Choosing N-representability conditions beyond P, Q and G: the valence electrons of AlSi⁺ at 4.20 Å

AlSi⁺, with its nuclei 4.20 Å apart along z. We keep 6 electrons in 8 localized ROHF/cc-pVTZ orbitals of the triplet, and freeze the other 20. Filled in the mean field: 1 = s(Si), 2 = s(Al). Half filled: 3 = px(Si), 4 = py(Si). Empty: 5 = px(Al), 6 = py(Al), 7 = pz(Al), 8 = pz(Si).

H = Σ h_pq E_pq + ½ Σ (pq|rs)(E_pq E_rs − δ_qr E_ps), where E_pq = a_p†a_q + b_p†b_q, and a and b annihilate up and down electrons. Our bounds are for this finite model, defined by these rounded integrals, with h_pq = h_qp, (pq|rs) = (qp|rs) = (rs|pq) and all others zero. Repulsion integrals under 2 were replaced by their mean field. All energies are in millihartree.
h11 = −1984, h22 = −1537, h33 = −1616, h44 = −1616, h55 = −1255, h66 = −1255, h77 = −1296, h88 = −1656, h12 = −7, h17 = 30, h18 = 53, h27 = −92, h28 = 12, h35 = 25, h46 = 25, h78 = 22
(11|11) = 410, (11|22) = 128, (11|33) = 363, (11|44) = 363, (11|55) = 125, (11|66) = 125, (11|77) = 135, (11|88) = 376, (22|22) = 373, (22|33) = 125, (22|44) = 125, (22|55) = 321, (22|66) = 321, (22|77) = 325, (22|88) = 130, (33|33) = 355, (33|44) = 316, (33|55) = 123, (33|66) = 122, (33|77) = 131, (33|88) = 326, (44|44) = 355, (44|55) = 122, (44|66) = 123, (44|77) = 131, (44|88) = 326, (55|55) = 310, (55|66) = 275, (55|77) = 278, (55|88) = 125, (66|66) = 310, (66|77) = 278, (66|88) = 125, (77|77) = 316, (77|88) = 137, (88|88) = 379
(13|13) = 78, (14|14) = 78, (17|17) = 2, (18|18) = 83, (25|25) = 68, (26|26) = 68, (27|27) = 69, (34|34) = 20, (35|35) = 3, (38|38) = 21, (46|46) = 3, (48|48) = 21, (56|56) = 17, (57|57) = 18, (67|67) = 18
(11|17) = −18, (11|18) = −5, (11|27) = 24, (11|28) = −7, (11|35) = −20, (11|46) = −20, (11|78) = 3, (22|12) = −2, (22|17) = 8, (22|18) = −21, (22|28) = 10, (22|35) = 13, (22|46) = 13, (22|78) = 3, (33|17) = −15, (33|18) = −3, (33|27) = 22, (33|28) = −6, (33|35) = −19, (33|46) = −16, (44|17) = −15, (44|18) = −3, (44|27) = 22, (44|28) = −6, (44|35) = −16, (44|46) = −19, (55|17) = 6, (55|18) = −19, (55|28) = 8, (55|35) = 13, (55|46) = 11, (55|78) = 2, (66|17) = 6, (66|18) = −19, (66|28) = 8, (66|35) = 11, (66|46) = 13, (66|78) = 2, (77|17) = 8, (77|18) = −24, (77|28) = 6, (77|35) = 11, (77|46) = 11, (77|78) = 2, (88|17) = −13, (88|18) = 7, (88|27) = 25, (88|28) = −7, (88|35) = −16, (88|46) = −16
(12|18) = −3, (12|27) = 3, (13|15) = −7, (13|25) = 4, (13|37) = −4, (13|57) = 3, (14|16) = −7, (14|26) = 4, (14|47) = −4, (14|67) = 3, (17|35) = 2, (17|46) = 2, (18|27) = −8, (18|35) = −3, (18|46) = −3, (23|25) = 4, (24|26) = 4, (25|37) = 2, (25|58) = 3, (26|47) = 2, (26|68) = 3, (34|36) = −2, (34|45) = −2, (35|46) = 2, (37|57) = 2, (38|58) = −2, (47|67) = 2, (48|68) = −2

How cheaply can we bound the energy E of the lowest triplet to within 1? The variational 2-RDM (two-electron reduced density matrix) lower bound, or bootstrap, is a semidefinite program. Its unknowns are the one- and two-body moments (expectation values), and it minimizes ⟨H⟩ under conditions that the true state meets. The moments that it finds, the minimizer, need not be those of any state. They can be taken real, and averaged over spin rotations and the changes of orbitals' signs that leave H unchanged. For an open shell, averaging over rotations makes the program smaller but the bound weaker. We start with the sum rules ⟨N⟩ = 6, ⟨E_pq N⟩ = 6⟨E_pq⟩ and ⟨S²⟩ = 2, and with ⟨O†O⟩ ≥ 0 for every O that removes two electrons (the P condition), adds two (Q) or moves one (G). At each step we try further conditions, going on to larger ones, up to a limit, if none gains much. We shortlist them by their results, and from that list keep the cheapest that meets the target, or else the cheapest that gains at least three quarters as much as the best.

For orbital 1, say, α1 = a1†a1, β1 = b1†b1, α1′ = 1 − α1, n1 = E11, m1 = 2 − n1, q1 = n1 − 1, S1 is its spin, and z1, s1 and d1 project on zero, single and double occupation. A configuration lists the number of electrons in each orbital. The upper bound comes from a trial state, here an equal mixture of the two degenerate lowest triplet eigenvectors, at −6934.84. Its main configurations, with their weights rounded down, are 22100001 42.6%, 22010001 42.6%, 22100010 4.0%, 22010010 4.0%, 20012001 0.70%, 20100201 0.70%. Numbers are computed in floating point unless they are called proved. Proved bounds are rounded outwards. Unproved energies and gains can be off by 1 in their last digit, as we round them so that they add up. Working uses the printed numbers, an expectation value given without working uses the unrounded moments, and a 0 may be a small number rounded.

Step 1. P, Q and G give −6954.14, which leaves a gap of 19.30. We show a few of the moments, rounded, in units of 10⁻³. We mostly pick ones that differ a lot from the trial state's, or that a test below depends on.
moment | meaning | trial state | minimizer
n7 | electrons in pz(Al) | 116 | 227
z1 | s(Si) empty | 17 | 51
m2n5 | holes in s(Al) times electrons in px(Al) | 64 | 99
m2n7 | holes in s(Al) times electrons in pz(Al) | 63 | 148
S1·S4 | spin correlation of s(Si) and py(Si) | 0 | 17
S7·S8 | spin correlation of pz(Al) and pz(Si) | 0 | −71
E31² | a pair from s(Si) to px(Si) | −124 | −206
Against the trial state, the minimizer changes the terms of H that move no electrons by +15.0. Among the others, it saves most on moving a pair from s(Si) to px(Si) (−6.4), then a pair from s(Si) to py(Si) (−6.4), then a pair from s(Si) to pz(Si) (−4.4).

Erdahl's T1 condition is ⟨O†O + OO†⟩ ≥ 0 for any sum O of products of three annihilators. The three-body terms cancel. T2 is like T1, but for products of a creator followed by two annihilators. The negative eigenvalues of the whole T1 matrix, over spin orbitals, add up to −391 in those units, with most weight on products of the orbitals 134 (13%), 278 (13%), 138 (8%) and 148 (8%). Those of T2 add up to −1827, led by 2†28 (4%), 1†18 (4%), 2†27 (4%) and 7†78 (4%).

To find the numbered tests, we scan thousands of simple inequalities at the minimizer, and pick a few that it breaks, favouring short ones with a large estimated gain.

(1) The spin of py(Si) can couple to s(Si) only while that holds one electron, and S1·S4 is −¾ in a singlet and ¼ in a triplet. So S1·S4 ≤ ¼ s1.
⟨¼ s1 − S1·S4⟩ = ¼(4) − 17 = −16, which is impossible. The trial state gives 0.3.

(2) X = n5 + n6 + n7 − m2, the electrons in s(Al), px(Al), py(Al) and pz(Al) less 2, takes integer values, so X² ≥ X.
⟨X⟩ = ⟨n5 + n6 + n7 − m2⟩ = 63 + 63 + 227 − 132 = 221
⟨X²⟩ = ⟨m2 + n5 + n6 + n7 + 2 z2 + 2 d5 + 2 d6 + 2 d7 − 2 m2n5 − 2 m2n6 − 2 m2n7 + 2 n5n6 + 2 n5n7 + 2 n6n7⟩ = 132 + 63 + 63 + 227 + 2(64) + 2(23) + 2(23) + 2(23) − 2(99) − 2(99) − 2(148) + 2(7) + 2(15) + 2(15) = 133
⟨½X(X − 1)⟩ = ½(133) − ½(221) = −44, which is impossible. The trial state gives 0.5.

Braces limit O to some orbitals. Three sets in braces give the orbitals for each of O's three factors. Doublet or quartet limits O to that spin. We can ask that a few orbitals have a positive reduced density matrix, with only the electron numbers and spins that the other orbitals can complete. Its higher moments are new unknowns, shared with any other condition on those orbitals. The Brillouin conditions are ⟨[H, E_pq]⟩ = 0, which holds in any eigenstate.
A condition's cost is its number of Lagrange multipliers: one for an equation or inequality, and r(r + 1)/2 for each spin block with r rows, which makes 6304 for P, Q and G. Its least eigenvalue is that of its matrix at the current minimizer, in the moments' units, with a row for each distinct product of operators. Its gain is the rise in the bound when we add it and solve again. A density matrix has a row for each allowed state. Higher moments are chosen to make the least eigenvalue as large as possible, even where kept conditions share them.
To search for good orbitals for a type of condition, we estimate the gains of many choices, solve with up to three of the most promising, and list the best. Other candidates may just take the orbitals of a numbered test. In all we solve with 10 conditions, and list 8.
condition | cost | least eigenvalue | gain
(2) alone | 1 | – | 3.69
density matrix of {1,4} | 15 | −8.2 | 1.73
Brillouin conditions | 28 | – | 0.00
doublet T1 on {1}{3,4}{3,4,5,8} | 78 | −17 | 1.97
T1 on {1}{3,4}{3,4,5,8} | 93 | −17 | 1.97
T1 on {1,3,4,8} | 220 | −17 | 2.02
quartet T2 on {1,2,7,8} | 300 | −18 | 1.07
T2 on {1,3,8} | 423 | −27 | 3.07
Nothing comes from the Brillouin conditions, since P, Q and G are the same in any orbitals, so that no rotation of the minimizer can lower its energy. We keep (2) alone, and the gap falls to 15.61.

Step 2.
moment | meaning | trial state | minimizer
m1 | holes in s(Si) | 36 | 100
z1 | s(Si) empty | 17 | 48
S1·S8 | spin correlation of s(Si) and pz(Si) | 0 | 16
S3·S4 | spin correlation of px(Si) and py(Si) | 0 | 27
E31² | a pair from s(Si) to px(Si) | −124 | −199

The negative eigenvalues of T1 add up to −393, led by 134 (14%), 138 (8%), 148 (8%) and 178 (5%). Those of T2 add up to −2705, led by 2†28 (3%), 1†18 (2%), 7†78 (2%) and 2†27 (2%).

(3) X = β1′ + β8 − α1′ takes integer values, so X(X − 1) ≥ 0.
⟨½X(X − 1)⟩ = ⟨α1′ − α1′β1′ − α1′β8 + β1′β8⟩ = 50 − 48 − 34 + 23 = −9, which is impossible. The trial state gives 1.1.

(4) W = S1·S7 − 2 S1·S4 vanishes unless s(Si) has an unpaired electron. If only orbital 7 has one too, W ≥ −¾, and if only 4 has, W ≥ −½. If both have, W is −¼ in the quartet and ¼ ± ½√7 in the doublets. So, rounding down, W ≥ −(9/8) s1.
⟨(9/8) s1 + S1·S7 − 2 S1·S4⟩ = (9/8)(4) + (−3) − 2(16) = −30.5, which is impossible. The trial state gives 1.9.

We solve with 15 conditions, and list 11.
condition | cost | least eigenvalue | gain
(4) alone | 1 | – | 1.15
(3) alone | 1 | – | 0.76
T1 on {1}{4}{3,5,8} | 27 | −16 | 1.04
T2 on {1,8} | 39 | −24 | 1.71
quartet T2 on {2,7,8} | 45 | −10 | 0.27
(3) for every choice of orbitals | 56 | – | 1.91
density matrix of {1,4,7} | 104 | −2.1 | 1.92
T2 on {1,7}†{1}{1,2,3,4,8} | 207 | −24 | 4.55
T1 on {1,3,4,8} | 220 | −16 | 1.64
density matrices of all pairs | 420 | −8.9 | 5.16
T2 on {1,3,8} | 423 | −25 | 2.88
We keep T2 on {1,7}†{1}{1,2,3,4,8}, and the gap falls to 11.06.

Step 3. The unit is now 10⁻⁴.
moment | meaning | trial state | minimizer
q8 | excess electrons in pz(Si) | −839 | −1277
z2 | s(Al) empty | 458 | 595
m1m2 | holes in s(Si) times holes in s(Al) | 38 | 840
S7·S8 | spin correlation of pz(Al) and pz(Si) | 2 | −173
E72² | a pair from s(Al) to pz(Al) | −2180 | −2581

The negative eigenvalues of T1 add up to −3160, led by 178 (9%), 138 (8%), 148 (8%) and 134 (8%). Those of T2 add up to −26690, led by 7†78 (3%), 2†17 (2%), 1†17 (2%) and 2†27 (2%).

T2′ extends T2 by letting each of its two squares add its own single annihilators, on any of the same orbitals, to O.
(5) This tests the amplitude for moving an electron from s(Al) to pz(Al) with the T2′ operators u = b2†a2b7, v = α7′a2 and w = β8′a2, writing (u,v) for ⟨u†v + vu†⟩.
(u,u) = ⟨α2β2′β7 + α2′β2β7′⟩ = ⟨α2′ − α2′β2′ − α2′β7 + β2′β7⟩ = 604 − 595 − 286 + 276 = −1, which is already impossible
(v,v) = ⟨α2α7′ + α2′α7′⟩ = ⟨1 − α7⟩ = 10000 − 837 = 9163
(w,w) = ⟨α2β8′ + α2′β8′⟩ = ⟨1 − β8⟩ = 10000 − 4361 = 5639
(u,v) = ⟨−b7†b2 + b7†b2α7⟩ = −(−52) + 94 = 146
(u,w) = ⟨−b7†b2 + b7†b2β8⟩ = −(−52) + (−314) = −262
(v,w) = ⟨1 − α7 − β8 + α7β8⟩ = 10000 − 837 − 4361 + 174 = 4976
For O = 13u − v + w, (O,O) = 169(−1) + 9163 + 5639 − 26(146) + 26(−262) − 2(4976) = −5927, which is impossible. The trial state gives 3308.

(6) This tests the amplitude for moving an electron from s(Si) to pz(Si) with the T1 operators u = a1a4b8, v = a1b4a8 and w = a4a8b8.
(u,u) = ⟨α1α4β8 + α1′α4′β8′⟩ = ⟨α1′ − α1′α4 − α1′β8 + α4β8⟩ = 292 − 170 − 178 + 745 = 689
(v,v) = ⟨α1β4α8 + α1′β4′α8′⟩ = ⟨α1′ − α1′β4 − α1′α8 + β4α8⟩ = 292 − 176 − 193 + 745 = 668
(w,w) = ⟨α4α8β8 + α4′α8′β8′⟩ = ⟨1 − α4 − α8 − β8 + α4α8 + α4β8 + α8β8⟩ = 10000 − 2583 − 4361 − 4361 + 1486 + 745 + 73 = 999
(u,v) = ⟨−a4†b8†b4a8⟩ = 742
(u,w) = ⟨a8†a1 − a8†a1α4 − a8†a1β8⟩ = −137 − (−23) − (−370) = 256
(v,w) = ⟨−a4†b8†b4a1⟩ = −4
For O = 4u − 4v − w, (O,O) = 16(689) + 16(668) + 999 − 32(742) − 8(256) + 8(−4) = −3113, which is impossible. The trial state gives 658.

We solve with 27 conditions, and list 12. From a long list like this one we also drop some at random, but never the best of all.
condition | cost | least eigenvalue | gain
(6) with any coefficients | 6 | −95 | 0.15
(5) with any coefficients | 6 | −43 | 0.37
T1 on {4}{8}{1,8} | 7 | −96 | 0.15
Brillouin conditions | 28 | – | 1.09
density matrix of {2,7,8} | 104 | −13 | 0.92
quartet T2 on {1,2,7,8} | 300 | −161 | 1.14
density matrices of all pairs | 420 | −26 | 1.08
T2′ on {1,7,8} | 606 | −121 | 0.93
T1 on {1,3,4,5,8} | 875 | −110 | 1.02
density matrix of {1,2,7,8} | 879 | −5.8 | 3.16
T2′ on {1,2,7,8}†{1,2,7}{2,7,8} | 2380 | −272 | 2.64
T1 on {1,3,4,5,7,8} | 2695 | −119 | 1.38
We keep the density matrix of {1,2,7,8}, and the gap falls to 7.90.

Step 4.
moment | meaning | trial state | minimizer
q3 | excess electrons in px(Si) | −4840 | −4919
m1m2 | holes in s(Si) times holes in s(Al) | 38 | 633
S3·S4 | spin correlation of px(Si) and py(Si) | 0 | 142
E52² | a pair from s(Al) to px(Al) | −2461 | −2814
E62² | a pair from s(Al) to py(Al) | −2461 | −2814
Against the trial state, the minimizer changes the terms of H that move no electrons by +12.3. Among the others, it saves most on moving a pair from s(Al) to px(Al) (−2.4), then a pair from s(Al) to py(Al) (−2.4), then a pair from s(Al) to pz(Al) (−2.4).

The negative eigenvalues of T1 add up to −1871, led by 134 (18%), 138 (9%), 148 (9%) and 133 (7%). Those of T2 add up to −14038, led by 5†35 (2%), 6†46 (2%), 5†36 (2%) and 6†45 (2%).

(7) This tests the spins and occupations of s(Si), px(Si) and py(Si) with the T1 operators u = a1a3b4 and v = a1b3a4.
(u,u) = ⟨α1α3β4 + α1′α3′β4′⟩ = ⟨α1′ − α1′α3 − α1′β4 + α3β4⟩ = 271 − 179 − 188 + 100 = 4
(v,v) = ⟨α1β3α4 + α1′β3′α4′⟩ = ⟨α1′ − α1′β3 − α1′α4 + β3α4⟩ = 271 − 188 − 179 + 100 = 4
(u,v) = ⟨−a3†b4†b3a4⟩ = 95
For O = u − v, (O,O) = 4 + 4 − 2(95) = −182, which is impossible. The trial state gives 22.1.

We solve with 13 conditions, and list 9.
condition | cost | least eigenvalue | gain
T1 on {1}{3}{4} | 4 | −90 | 0.19
T1 on {1,3,4} | 37 | −95 | 0.33
density matrices of {1,3,5,7} and {2,5,6,7} | 1758 | −2.1 | 2.45
T2 on {1,5,6}†{1,5,6}{3,4,5,6} | 2208 | −130 | 0.25
T2′ on {1,2,7,8}†{1,2,7}{2,7,8} | 2380 | 1.1 | 0.00
T2 on {1,3,5,7} | 2380 | −85 | 0.18
quartet T2 on {1,2,5,6,8}†{1,4,5,6,8}{3,4,5,6,8} | 2850 | −75 | 0.27
T2 on {1,5,6}†{1,5,6}{2,3,4,5,6,7} | 5691 | −135 | 0.49
T1 on {1,2,3,4,5,6,7} | 6958 | −123 | 1.47
The last addition has cut the gain of T2′ on {1,2,7,8}†{1,2,7}{2,7,8} from 2.64 to 0.00. We keep the density matrices of {1,3,5,7} and {2,5,6,7}, and the gap falls to 5.45.

Step 5.
moment | meaning | trial state | minimizer
d6 | py(Al) doubly occupied | 161 | 188
s3 | px(Si) singly occupied | 5000 | 3672
s4 | py(Si) singly occupied | 5000 | 6331
S4·S6 | spin correlation of py(Si) and py(Al) | −1 | −130
E31² | a pair from s(Si) to px(Si) | −1245 | −1771

The negative eigenvalues of T1 add up to −1891, led by 134 (18%), 144 (13%), 146 (11%) and 148 (10%). Those of T2 add up to −13363, led by 6†46 (4%), 6†68 (3%), 1†16 (2%) and 6†16 (2%).

(8) The spin of py(Al) can't pair fully with s(Al) and py(Si) at once. They have spin j ≤ 1, and its product with a spin ½ is at least −(j + 1)/2. So S6·(S2 + S4) ≥ −s6.
⟨s6 + S2·S6 + S4·S6⟩ = 38 + (−4) + (−130) = −96, which is impossible. The trial state gives 2.8.

We solve with 16 conditions, and list 12.
condition | cost | least eigenvalue | gain
(8) alone | 1 | – | 0.06
Brillouin conditions | 28 | – | 0.73
density matrix of {2,4,6} | 104 | −8.4 | 0.16
density matrices of all pairs | 420 | −31 | 0.27
quartet T2 on {1,4,5,6}†{1,4,6}{2,3,4,5,6,7} | 1830 | −99 | 0.33
T1 on {1,3,4,5,6,7,8} | 6958 | −154 | 1.37
T2 on {1,5,6,7}†{1,5,6}{1,3,4,5,6,8} | 7062 | −94 | 0.60
T2′ on {1,2,4,6,7,8}†{4,6,7}{1,2,6,7} | 10263 | −138 | 0.70
T2′ on {1,3,4,6,7} | 10455 | −105 | 0.51
all of T1 | 15792 | −156 | 1.48
T2′ on {1,2,4,6,7,8}†{2,4,6,7}{1,2,4,6,7,8} | 24480 | −228 | 1.01
quartet T2 | 25200 | −116 | 0.97
We keep T1 on {1,3,4,5,6,7,8}, and the gap falls to 4.08.

Step 6.
moment | meaning | trial state | minimizer
d6 | py(Al) doubly occupied | 161 | 187
q4 | excess electrons in py(Si) | −4840 | −3683
s4 | py(Si) singly occupied | 5000 | 6205
S4·S6 | spin correlation of py(Si) and py(Al) | −1 | −171
E31² | a pair from s(Si) to px(Si) | −1245 | −1590

The negative eigenvalues of T1 add up to −384, led by 227 (12%), 226 (10%), 134 (9%) and 138 (9%). Those of T2 add up to −10466, led by 6†46 (5%), 2†24 (3%), 6†45 (2%) and 2†23 (2%).

(9) Let T = S1 + S4 + S6, the spin of s(Si), py(Si) and py(Al), and X = s4 − s1 − s6. If just 4 is singly occupied, X = 1 and a spin is left over, so T² ≥ ¾. Otherwise X ≤ 0. So T² ≥ ¾X.
⟨T² − ¾X⟩ = ⟨(3/2) s1 + (3/2) s6 + 2 S1·S4 + 2 S1·S6 + 2 S4·S6⟩ = (3/2)(36) + (3/2)(41) + 2(7) + 2(−2) + 2(−171) = −216.5, which is impossible. The trial state gives 41. Mixing in 216.5/257.5 ≈ 84% of the trial state would repair it, so alone it can close at most that much of the gap.

condition | cost | least eigenvalue | gain
(9) alone | 1 | – | 0.04
density matrix of {1,4,6} | 104 | −6.3 | 0.13
doublet T1 | 14196 | −32 | 0.11
quartet T2 | 25200 | −122 | 0.68
T2 on {3,4,5,6,7,8} | 27531 | −109 | 0.42
We keep quartet T2, and the gap falls to 3.40.

In one more step we solve with 3 conditions, but the one that we would keep narrows the gap by only 2%. We stop without it.

These six additions cost 35003, and fall short of the target. Leaving out each addition in turn would lose 0.00, 0.58, 1.24, 2.15, 1.08 and 0.68. For comparison, P, Q and G would leave 15.47 with all of T1 at a cost of 15792, or 3.06 with all of T2′ at a cost of 164856.

For the member of the multiplet with Sz = S, which S₊ annihilates, instead of the average over rotations, P, Q and G alone would cost 18200 and leave an energy gap of 7.43.

For the conditions that we kept, the Lagrange multipliers write H as a constant plus terms with nonnegative expectation values (a sum-of-squares certificate, too long to print). Rounding them and the trial state, checking in exact arithmetic and rounding the result outwards proves −6938.24 ≤ E ≤ −6934.83.
Evaluating the certificate in the trial state shows where the remaining gap is, rounded so as to add up: 0.35 in P, 0.12 in Q, 1.39 in G, 0.08 in T2 on {1,7}†{1}{1,2,3,4,8}, 0.26 in the density matrix of {1,2,7,8}, 0.37 in the density matrices of {1,3,5,7} and {2,5,6,7}, 0.22 in T1 on {1,3,4,5,6,7,8} and 0.61 in quartet T2. The other condition has under 0.01.